Ising model on the hcp lattice, with J₁, J₁′, J₂, J₃ and J₄′

The infinite hcp lattice consists of the integer points (x, y, z) with x − y ≡ 0 mod 3 for even z and x − y ≡ 1 mod 3 for odd z, with metric R² = x² + xy + y² + 2z². Each site has a spin σ = ±1, and H = Σ J σᵢσⱼ, counting each pair once, with couplings labelled by symmetry class.

class | R² | example | pairs per site
1 | 3 | (0,0,0) to (1,1,0), Δz = 0 | 3
1′ | 3 | (0,0,0) to (1,0,1), Δz = ±1 | 3
2 | 6 | (0,0,0) to (0,2,1) | 3
3 | 8 | (0,0,0) to (0,0,2) | 1
4′ | 9 | (0,0,0) to (3,0,0), Δz = 0 | 3

Bound the ground-state energy per site, E₀, for (J₁, J₁′, J₂, J₃, J₄′) = (−10, 5, −8, 4, 6), (6, 6, 1, 1, 1), (−5, −4, 5, 2, 2) and (4, 4, 1, −3, 3).

With spatial averages C = ⟨σᵢσⱼ⟩, the energy per site is E = 3J₁C₁ + 3J₁′C₁′ + 3J₂C₂ + J₃C₃ + 3J₄′C₄′. An inequality that holds in every state of a small cluster can be averaged over all the cluster's symmetry images. That makes it a linear constraint on these moments in any configuration, periodic or not. Below, a, b, c, … are the values on a cluster's sites, in order, and brackets give the classes of their pairs. Each step adds a constraint that the last optimum violates, and minimizes E again. The steps were picked from a wider search, with the final certificate known.

For (−10, 5, −8, 4, 6), E = −30C₁ + 15C₁′ − 24C₂ + 4C₃ + 18C₄′. Term by term, E ≥ −91 at the moments (C₁, C₁′, C₂, C₃, C₄′) = (1, −1, 1, −1, −1).
On the triangle a (0,0,0), b (3,0,0), c (1,1,0) [ac, bc in class 1; ab in 4′], ⟨(a+b−c)²⟩ = 3 − 4C₁ + 2C₄′ ≥ 1, as the sum is odd, so L₁ = 1 − 2C₁ + C₄′ ≥ 0. It was −2 at the last optimum; now linear programming gives E ≥ −61 at (0, −1, 1, −1, −1).
On the right triangle a (0,0,0), b (1,1,0), c (0,2,1) [ab in 1; bc in 1′; ac in 2], (b+c−a)² ≥ 1 gives L₂ = 1 − C₁ + C₁′ − C₂ ≥ 0. It was −1; now E ≥ −46 at (0, 0, 1, −1, −1).
On (0,0,0), (0,2,1), (0,0,2) [ab, bc in 2; ac in 3], (a−b+c)² ≥ 1 gives L₃ = 1 − 2C₂ + C₃ ≥ 0. It was −2; now E ≥ −38 at (0, 0, 1, 1, −1).
On (0,0,0), (3,0,0), (0,3,0) [all pairs in class 4′], (a+b+c)² ≥ 1 gives L₄ = 1 + 3C₄′ ≥ 0. It was −2; now E ≥ −31 at (1/3, 1/3, 1, 1, −1/3).
On (0,0,0), (3,0,0), (1,0,1) [ac in 1′; bc in 2; ab in 4′], (a+b−c)² ≥ 1 gives L₅ = 1 − C₁′ − C₂ + C₄′ ≥ 0. It was −2/3; now E ≥ −92/3 at (1/3, 0, 2/3, 1/3, −1/3).
On a (0,2,−1), b (0,0,0), c (1,1,0), d (2,2,0), e (0,2,1) [bc, cd in 1; ac, ce in 1′; ab, ad, be, de in 2; ae in 3; bd in a further class 6, with R² = 12], ⟨(a−b+c−d+e)²⟩ = 5 − 4C₁ + 4C₁′ − 8C₂ + 2C₃ + 2C₆ ≥ 1, so 2 − 2C₁ + 2C₁′ − 4C₂ + C₃ + C₆ ≥ 0. On a (2,−1,0), b (0,0,0), c (3,0,0), d (2,2,0), e (0,3,0) [ab, ac, cd, de in 1; ad, bc, be, ce in 4′; ae, bd in 6], ⟨(b+c+e−a−d)²⟩ = 5 − 8C₁ + 8C₄′ − 4C₆ ≥ 1, so 1 − 2C₁ + 2C₄′ − C₆ ≥ 0. Adding these two cancels C₆ and leaves L₆ = 3 − 4C₁ + 2C₁′ − 4C₂ + C₃ + 2C₄′ ≥ 0. It was −4/3; now E ≥ −25 at (1/3, −1/3, 1/3, 1, −1/3).
On a (0,0,0), b (1,1,0), c (0,3,0), d (−1,1,1), e (0,2,1) [ab, bc, de in 1; ad, be, ce in 1′; ae, bd in 2; cd in a further class 4, with R² = 9; ac in 4′], ⟨(a−b+c+d−e)²⟩ = 5 − 6C₁ + 2C₁′ − 4C₂ + 2C₄′ + 2C₄ ≥ 1, so 2 − 3C₁ + C₁′ − 2C₂ + C₄′ + C₄ ≥ 0. On a (0,0,0), b (3,0,0), c (1,1,0), d (0,3,0), e (1,0,1) [ac, bc, cd in 1; ae, ce in 1′; be in 2; de in 4; ab, ad, bd in 4′], ⟨(a+b−c+d−e)²⟩ = 5 − 6C₁ − 2C₂ + 6C₄′ − 2C₄ ≥ 1, so 2 − 3C₁ − C₂ + 3C₄′ − C₄ ≥ 0. Adding these two cancels C₄ and leaves L₇ = 4 − 6C₁ + C₁′ − 3C₂ + 4C₄′ ≥ 0. It was −2/3; now E ≥ −74/3 at (1/3, −2/3, 0, 1/3, −1/3).
On a (0,0,0), b (1,1,0), c (−1,1,1), d (0,2,1), e (0,0,2) [ab, cd in 1; ac, bd, ce in 1′; ad, bc, de in 2; ae in 3; be in a further class 5, with R² = 11], ⟨(a−b+c−d+e)²⟩ = 5 − 4C₁ + 6C₁′ − 6C₂ + 2C₃ − 2C₅ ≥ 1, so 2 − 2C₁ + 3C₁′ − 3C₂ + C₃ − C₅ ≥ 0. On a (0,0,0), b (3,0,0), c (1,1,0), d (0,3,0), e (1,1,2) [ac, bc, cd in 1; ce in 3; ab, ad, bd in 4′; ae, be, de in 5], ⟨(a+b−c+d+e)²⟩ = 5 − 6C₁ − 2C₃ + 6C₄′ + 6C₅ ≥ 1, so 2 − 3C₁ − C₃ + 3C₄′ + 3C₅ ≥ 0. Adding these two with weights 3 and 1 cancels C₅ and leaves L₈ = 8 − 9C₁ + 9C₁′ − 9C₂ + 2C₃ + 3C₄′ ≥ 0. It was −4/3; now E ≥ −71/3 at (1/9, −1/3, 5/9, 1, −1/3).
The certificate is E + 71/3 = (5/4)L₂ + (11/12)L₄ + (5/2)L₆ + 2L₇ + (3/4)L₈, in which no term is negative. From above, a search of periodic cells suggests σ = −1 only at (0,0,0), (2,2,0), (1,4,0), (4,0,1), (5,1,1), (0,2,1), with periods (0,0,2), (3,3,0), (−3,6,0) (18-site cell). Per cell 24 of 54, 36 of 54, 12 of 54, 0 of 18 and 36 of 54 pairs are antiparallel, which matches the optimum, so E₀ = −71/3.
Relative to the ordering energy (a uniformly random configuration’s energy minus this one’s), 71/3, the gap went 285%, 158%, 94%, 61%, 31%, 30%, 5.6%, 4.2%, 0, and dropping one constraint reopens it to 6.4% (L₄), 5.3% (L₆), 5.6% (L₇) or 4.2% (L₈). Dropping just L₂ costs nothing. For general couplings the multipliers are (14J₁ − 3J₁′ − 29J₂ − 18J₃)/4 on L₂, (14J₁ + 3J₁′ − 11J₂ − 6J₃ + 12J₄′)/12 on L₄, (2J₁ − 3J₁′ − 5J₂)/2 on L₆, J₂ − J₁ on L₇ and (3J₁′ + 5J₂ + 2J₃ − 2J₁)/4 on L₈. Varying J₁′ alone, the proof holds for 4 ≤ J₁′ ≤ 20/3. Above 20/3 the structure is beaten by σ = −1 only where x − y ≡ 0, 3, 7, 10 mod 12 (8-site cell), with moments (1/3, −2/3, 0, 1, −1/3).

For (6, 6, 1, 1, 1), E = 18C₁ + 18C₁′ + 3C₂ + C₃ + 3C₄′. With L₁ to L₈, E ≥ −41 at (−1, −1, −1, −1, −1/3).
On (0,0,0), (1,1,0), (1,0,1) [ab in 1; ac, bc in 1′], (a+b+c)² ≥ 1 gives L₉ = 1 + C₁ + 2C₁′ ≥ 0. It was −2; now E ≥ −23 at (−1, 0, −1, −1, −1/3).
On (0,0,0), (1,1,0), (−1,2,0) [all pairs in class 1], (a+b+c)² ≥ 1 gives L₁₀ = 1 + 3C₁ ≥ 0. It was −2; now E ≥ −17 at (−1/3, −1/3, −1, −1, −1/3).
On the sites of L₅, (a+b+c)² ≥ 1 gives L₁₁ = 1 + C₁′ + C₂ + C₄′ ≥ 0. It was −2/3; now E ≥ −15 at (−1/3, −1/3, −1, −1, 1/3).
On (0,0,0), (1,0,1), (0,0,2) [ab, bc in 1′; ac in 3], (a+b+c)² ≥ 1 gives L₁₂ = 1 + 2C₁′ + C₃ ≥ 0. It was −2/3; now E ≥ −43/3 at (−1/3, −1/3, −1, −1/3, 1/3).
On a (2,−1,0), b (0,0,0), c (3,0,0), d (1,1,0), e (1,0,1) [ab, ac, ad, bd, cd in 1; ae, be, de in 1′; ce in 2; bc in 4′], ⟨(a+b+c+d+e)²⟩ = 5 + 10C₁ + 6C₁′ + 2C₂ + 2C₄′ ≥ 1, so L₁₃ = 2 + 5C₁ + 3C₁′ + C₂ + C₄′ ≥ 0. It was −4/3; now E ≥ −21/2 at (0, −1/2, −1, 0, 1/2).
On the triangular bipyramid a (1,0,−1), b (2,−1,0), c (0,0,0), d (1,1,0), e (1,0,1) [bc, bd, cd in 1; ab, ac, ad, be, ce, de in 1′; ae in 3], ⟨(a+b+c+d+e)²⟩ = 5 + 6C₁ + 12C₁′ + 2C₃ ≥ 1, so L₁₄ = 2 + 3C₁ + 6C₁′ + C₃ ≥ 0. It was −1; now E ≥ −19/2 at (0, −1/2, −1, 1, 1/2).
On a (0,0,0), b (1,1,0), c (−1,2,0), d (1,0,1), e (0,2,1) [ab, ac, bc, de in 1; ad, bd, be, ce in 1′; ae, cd in 2], ⟨(a+b+c+d+e)²⟩ = 5 + 8C₁ + 8C₁′ + 4C₂ ≥ 1, so L₁₅ = 1 + 2C₁ + 2C₁′ + C₂ ≥ 0. It was −1; now E ≥ −47/5 at (−1/15, −7/15, 1/15, 1, −1/3).
On a (0,0,0), b (1,1,0), c (−1,2,0), d (0,3,0), e (1,0,1), f (−1,1,1), g (2,1,1), k (0,2,1), add these lines, whose means follow the arrows:
  2(ab + ac + cd + ef + eg + fk) + bc + ek → 14C₁
  3(be + ck) + 2(ae + af + bg + bk + cf + dk) → 18C₁′
  2(ak + bf) − 2dg → 2C₂
  2(ad + fg) → 4C₄′
Over 2⁸ states the least sum is −10, so L₁₆ = 5 + 7C₁ + 9C₁′ + C₂ + 2C₄′ ≥ 0. It was −4/15; now E ≥ −65/7 at (−1/7, −3/7, 1/7, 1, −1/7).
The certificate is E + 65/7 = (3/7)L₉ + (15/7)L₁₃ + L₁₄ + (3/7)L₁₅ + (3/7)L₁₆. Take σ = −1 only where 2x − 4y + 7z ≡ 0, 1, 3, 7, 8, 10, 13 mod 14 (14-site cell). Per cell 24 of 42, 30 of 42, 18 of 42, 0 of 14 and 24 of 42 pairs are antiparallel, which matches the optimum, so E₀ = −65/7.
Relative to the ordering energy, 65/7, the gap went 342%, 148%, 83%, 62%, 54%, 13%, 2.3%, 1.2%, 0, and dropping one constraint reopens it to 12% (L₁₃), 12% (L₁₄), 2.3% (L₁₅) or 1.2% (L₁₆). Dropping just L₉ costs nothing. For general couplings the multipliers are (15J₁ + 3J₁′ − 36J₂ − 21J₃ − 48J₄′)/7 on L₉, (12J₁ − 6J₁′ − 12J₂ − 9J₄′)/7 on L₁₃, J₃ on L₁₄, (3J₁′ + 27J₂ − 6J₁ − 6J₄′)/7 on L₁₅ and (3J₁′ + 6J₂ + 15J₄′ − 6J₁)/7 on L₁₆. Varying J₁′ alone, the proof holds for 5 ≤ J₁′ ≤ 17/2. Below 5 the structure is beaten by σ = −1 only where 2x + 2y + z ≡ 0, 3 mod 4 (4-site cell), with moments (−1/3, 0, 0, −1, −1/3).

For (−5, −4, 5, 2, 2), E = −15C₁ − 12C₁′ + 15C₂ + 2C₃ + 6C₄′. With L₁ to L₁₆, E ≥ −38 at (1, 1, −1, −1, 1).
On the sites of L₂, (a−b+c)² ≥ 1 gives L₁₇ = 1 − C₁ − C₁′ + C₂ ≥ 0. It was −2; now E ≥ −19 at (1/3, 0, −2/3, −1, −1/3).
On the sites of L₃, (a+b+c)² ≥ 1 gives L₁₈ = 1 + 2C₂ + C₃ ≥ 0. It was −4/3; now E ≥ −17 at (1/3, 2/3, 0, −1, −1/3).
On the sites of L₁₂, (a−b+c)² ≥ 1 gives L₁₉ = 1 − 2C₁′ + C₃ ≥ 0. It was −4/3; now E ≥ −50/3 at (1/3, 1/3, −1/3, −1/3, −1/3).
On a (0,0,0), b (1,0,1), c (−1,1,1), d (0,2,1), e (0,0,2) [bc, bd, cd in 1; ab, ac, be, ce in 1′; ad, de in 2; ae in 3], ⟨(a−b−c+d+e)²⟩ = 5 − 2C₁ − 8C₁′ + 4C₂ + 2C₃ ≥ 1, so L₂₀ = 2 − C₁ − 4C₁′ + 2C₂ + C₃ ≥ 0. It was −2/3; now E ≥ −33/2 at (1/3, 1/6, −1/2, 0, −1/3).
On a (2,−1,0), b (0,0,0), c (3,0,0), d (1,0,1), e (2,1,1), f (0,2,1) [ab, ac, de, df, ef in 1; ad, bd, ce in 1′; ae, bf, cd in 2; af, be, cf in 4; bc in 4′], ⟨(b+2c+d+f−a−e)²⟩ = 9 − 8C₁ − 4C₁′ + 8C₂ + 4C₄′ ≥ 1, so L₂₁ = 2 − 2C₁ − C₁′ + 2C₂ + C₄′ ≥ 0. It was −1/6; now E ≥ −110/7 at (3/7, 1/7, −3/7, −1/7, −1/7).
On a (0,0,0), b (1,1,0), c (−1,1,1), d (0,2,1), e (0,0,2) [ab, cd in 1; ac, bd, ce in 1′; ad, bc, de in 2; ae in 3; be in 5], ⟨(a−b−c+d+e)²⟩ = 5 − 4C₁ − 6C₁′ + 6C₂ + 2C₃ − 2C₅ ≥ 1, so 2 − 2C₁ − 3C₁′ + 3C₂ + C₃ − C₅ ≥ 0. On a (0,0,0), b (3,0,0), c (1,1,0), d (0,3,0), e (1,1,2) [ac, bc, cd in 1; ce in 3; ab, ad, bd in 4′; ae, be, de in 5], ⟨(a+b−c+d+e)²⟩ = 5 − 6C₁ − 2C₃ + 6C₄′ + 6C₅ ≥ 1, so 2 − 3C₁ − C₃ + 3C₄′ + 3C₅ ≥ 0. Adding these two with weights 3 and 1 cancels C₅ and leaves L₂₂ = 8 − 9C₁ − 9C₁′ + 9C₂ + 2C₃ + 3C₄′ ≥ 0. It was −12/7; now E ≥ −14 at (3/5, −1/5, −3/5, 1/5, 1/5).
The certificate is E + 14 = 3L₂₁ + L₂₂. Take σ = −1 only where x + y + z ≡ 0 mod 2 (4-site cell). Per cell 8 of 12, 4 of 12, 12 of 12, 0 of 4 and 8 of 12 pairs are antiparallel, and the moments are (−1/3, 1/3, −1, 1, −1/3), so E₀ = −14.
Relative to the ordering energy, 14, the gap went 171%, 36%, 21%, 19%, 18%, 12%, 0, and dropping one constraint reopens it to 7.1% (L₂₁) or 12% (L₂₂). The simpler choice of σ = −1 only where z ≡ 1 mod 2 (2-site cell) has moments (1, −1, −1, 1, 1), so the certificate's nonzero term is L₂₂ = 4, and it lies 4 above the lower bound.

For (4, 4, 1, −3, 3), E = 12C₁ + 12C₁′ + 3C₂ − 3C₃ + 9C₄′. With L₁ to L₂₂, E ≥ −12 at (−1/12, −5/12, 0, 1, −1/3).
On a (2,−1,0), b (0,0,0), c (−2,1,0), d (1,1,0), e (−1,2,0), f (0,3,0), g (0,−1,1), k (1,0,1), l (−1,1,1), m (2,1,1), o (0,2,1), p (−2,3,1), add:
  10(bd + be + de + kl + ko + lo) + 3(ab + ad + bc + ce + df + ef + gk + gl + km + lp + mo + op) → 96C₁
  10(bk + bl + dk + do + el + eo) + 5(ak + bg + cl + dm + ep + fo) → 90C₁′
  10(bo + dl + ek) − 2(ag + am + cg + cp + fm + fp) → 18C₂
  5(ae + bf + cd + go + kp + lm) → 30C₄′
Over 2¹² states the least sum is −54, so L₂₃ = 9 + 16C₁ + 15C₁′ + 3C₂ + 5C₄′ ≥ 0. It was −1/4; now E ≥ −297/25 at (−1/75, −7/15, −1/25, 1, −1/3).
On a cluster of 13 sites, optimized weights (not listed), checked on all 2¹³ states, give L₂₄ = 19 + 33C₁ + 33C₁′ + 9C₂ + 10C₄′ ≥ 0. It was −8/15; now E ≥ −176/15 at (−1/15, −4/9, 2/15, 1, −1/3).
On the sites of L₂₃, add:
  4(bd + be + de + kl + ko + lo) + ab + ad + bc + ce + df + ef + gk + gl + km + lp + mo + op → 36C₁
  5(bk + bl + dk + do + el + eo) + 2(ak + bg + cl + dm + ep + fo) → 42C₁′
  4(bo + dl + ek) − (ag + am + cg + cp + fm + fp) → 6C₂
  2(ae + bf + cd + go + kp + lm) → 12C₄′
Over 2¹² states the least sum is −24, so L₂₅ = 4 + 6C₁ + 7C₁′ + C₂ + 2C₄′ ≥ 0. It was −2/45; now E ≥ −129/11 at (−1/11, −41/99, 1/9, 1, −1/3).
The certificate is E + 129/11 = (39/22)L₄ + (3/22)L₂₃ + (3/11)L₂₄ + (3/22)L₂₅ + 3(1 − C₃). Take σ = −1 only where 4x − y ≡ 0, 1, 7, 9, 12, 16 mod 18 (12-site cell). Per cell 20 of 36, 24 of 36, 20 of 36, 0 of 12 and 24 of 36 pairs are antiparallel, and the moments are (−1/9, −1/3, −1/9, 1, −1/3), so −129/11 ≤ E₀ ≤ −35/3. The gap, (3/22)·(2/9) + (3/22)·(2/9) = 2/33, comes from L₂₃ = 2/9 and L₂₅ = 2/9. The search did not close it.
Relative to the ordering energy, 35/3, the gap went 2.9%, 1.8%, 0.57%, 0.52%, and dropping one constraint widens it to 29% (L₄), 0.63% (L₂₃), 1.6% (L₂₄) or 0.57% (L₂₅). The simpler choice of σ = −1 only where x + y ≡ 0 mod 2 (4-site cell, B19 order) has moments (−1/3, −1/3, 1, 1, −1/3), so the certificate's nonzero term is L₂₄ = 8/3, and it lies (3/11)·(8/3) = 8/11 above the lower bound.

The searches whose results were kept took 3 s.